8 to 138 fermions held together by a power-law potential

N identical fermions move in the three-dimensional continuum at zero total momentum, with H = Σpᵢ²/2m + Σv(rᵢⱼ) over all pairs and v(r) = r^(5/2). Units are ħ = m = 1. They have four spin states. Bound the bottom E of the spectrum when these hold 2 + 2 + 2 + 2, 5 + 5 + 4 + 4, 7 + 7 + 7 + 6 or 35 + 35 + 34 + 34 particles.

Bounds are rounded outwards (lower ones down, upper ones up), with each boson energy in the summary rounded up. Gaps come from the printed numbers.

Pairs. At zero total momentum H is the sum over pairs of ap² + v with a = 2/N (Hall–Post), so an even pair is above that operator's lowest even level, and an odd pair above its lowest odd one. Even pairs outnumber odd ones by at most Σ(column − row) over the Young diagram whose columns are the spin populations.
Stars. H is also half the sum, over each choice of a central particle, of the others moving independently around it in ap² + v with a = 1/(N − 1) (Lévy-Leblond). They must fill its levels by Pauli's rule. Let Fₙ be the sum of the lowest n states; labels such as 1p count the levels within a partial wave. A spin state with n particles then contributes [(N − n)Fₙ + nFₙ₋₁]/2.
Upper bounds come from determinants of oscillator orbitals, the lowest being exp(−r²/2s), filled in the order x, y, z, xx, xy, xz, yy, …. With Q quanta, their internal kinetic energy is (Q + (3/2)(N − 1))/2s, and their potential energy is a sum of Talmi integrals Iₖ, the means of v in the densities r²ᵏ exp(−r²/2s). As v is convex in r², any tangent α + λr² lies below it, and that solvable problem bounds E from the same side (envelope theory).

N = 2 + 2 + 2 + 2. At a = 1/4 the even and odd levels are at least 1.500 and 2.610. The diagram gives 8, so at least 10 of the 28 pairs are odd, and E ≥ 18 × 1.500 + 10 × 2.610 ≥ 53.10. At a = 1/7 the lowest states are at or above 1.099 (1s) and 1.912 (1p ×3), so E ≥ 12 F₂ + 4 F₁ = 12 × 3.011 + 4 × 1.099 ≥ 40.52. The determinant has Q = 4 and ⟨H⟩ = 7.25/s + (33/2)I₀ + 7I₁ + (9/2)I₂. At s = 0.217, I₀, I₁, … ≈ 0.63929, 1.1720, 1.7581, so ⟨H⟩ ≈ 33.410 + 26.664 and E ≤ 60.08. The tangent at r = 0.966 has α ≈ −0.22929 and λ ≈ 1.2286, so E ≥ 28α + 14.5√(16λ) ≥ 57.86.

N = 5 + 5 + 4 + 4. At a = 1/9 the even and odd levels are at least 0.956 and 1.663. The diagram gives −7, so at least 80 of the 153 pairs are odd, and E ≥ 73 × 0.956 + 80 × 1.663 ≥ 202.8. At a = 1/17 the lowest states are at or above 0.671 (1s), 1.168 (1p ×3) and 1.687 (1d ×5), so E ≥ 13 F₅ + 19 F₄ + 4 F₃ = 13 × 5.862 + 19 × 4.175 + 4 × 3.007 ≥ 167.5. The determinant has Q = 16 and ⟨H⟩ = 20.75/s + (3473/64)I₀ + (1073/16)I₁ + (631/32)I₂ + (165/16)I₃ + (105/64)I₄. At s = 0.149, I₀, I₁, … ≈ 0.3996, 0.7326, 1.099, 1.491, 1.906, so ⟨H⟩ ≈ 139.3 + 111.0 and E ≤ 250.3. The tangent at r = 0.869 has α ≈ −0.1760 and λ ≈ 1.165, so E ≥ 153α + 41.5√(36λ) ≥ 241.8.

N = 7 + 7 + 7 + 6. At a = 2/27 the even and odd levels are at least 0.763 and 1.328. The diagram gives −39, so at least 195 of the 351 pairs are odd, and E ≥ 156 × 0.763 + 195 × 1.328 ≥ 377.9. At a = 1/26 the lowest states are at or above 0.530 (1s), 0.922 (1p ×3) and 1.332 (1d ×5), so E ≥ 30 F₇ + 21 F₆ + 3 F₅ = 30 × 7.292 + 21 × 5.960 + 3 × 4.628 ≥ 357.8. The determinant has Q = 34 and ⟨H⟩ = 36.5/s + (1593/16)I₀ + (1139/8)I₁ + 37I₂ + (365/8)I₃ + (423/16)I₄. At s = 0.123, I₀, I₁, … ≈ 0.31442, 0.57643, 0.86465, 1.1735, 1.4994, so ⟨H⟩ ≈ 296.75 + 238.55 and E ≤ 535.3. The tangent at r = 0.844 has α ≈ −0.16360 and λ ≈ 1.1484, so E ≥ 351α + 73√(54λ) ≥ 517.4.

N = 35 + 35 + 34 + 34. At a = 1/69 the even and odd levels are at least 0.3085 and 0.5365. The diagram gives −2107, so at least 5780 of the 9453 pairs are odd, and E ≥ 3673 × 0.3085 + 5780 × 0.5365 ≥ 4234. At a = 1/137 the lowest states are at or above 0.2107 (1s), 0.3665 (1p ×3), 0.5292 (1d ×5), 0.5403 (2s), 0.6970 (1f ×7), 0.7109 (2p ×3), 0.8689 (1g ×9), 0.8846 (2d ×5) and 0.8927 (3s), so E ≥ 103 F₃₅ + 139 F₃₄ + 34 F₃₃ = 103 × 24.6440 + 139 × 23.7513 + 34 × 22.8667 ≥ 6617. The determinant has Q = 412 and ⟨H⟩ ≈ 308.75/s + (1.5886×10⁵) s^(5/4). At s = 0.0565, ⟨H⟩ ≈ 5465 + 4376 and E ≤ 9841. The tangent at r = 0.724 has α ≈ −0.11150 and λ ≈ 1.0636, so E ≥ 9453α + 617.5√(276λ) ≥ 9525.

Summary. The first bound puts every pair in the even level. The gap is between the best lower bound and the upper one, relative to the trial state's kinetic energy.
N | no Pauli rule | parity | stars | envelope | upper bound | gap
2 + 2 + 2 + 2 | 42.00 | 53.10 | 40.52 | 57.86 | 60.08 | 6.6% (envelope)
5 + 5 + 4 + 4 | 146.2 | 202.8 | 167.5 | 241.8 | 250.3 | 6.1% (envelope)
7 + 7 + 7 + 6 | 267.8 | 377.9 | 357.8 | 517.4 | 535.3 | 6.0% (envelope)
35 + 35 + 34 + 34 | 2916 | 4234 | 6617 | 9525 | 9841 | 5.8% (envelope)
Subtracting the energy of a Gaussian state of as many bosons proves that antisymmetry costs at least 57.86 − 42.07 = 15.79 for N = 8, 241.8 − 146.5 = 95.3 for N = 18, 517.4 − 268.3 = 249.1 for N = 27 and 9525 − 2919 = 6606 for N = 138.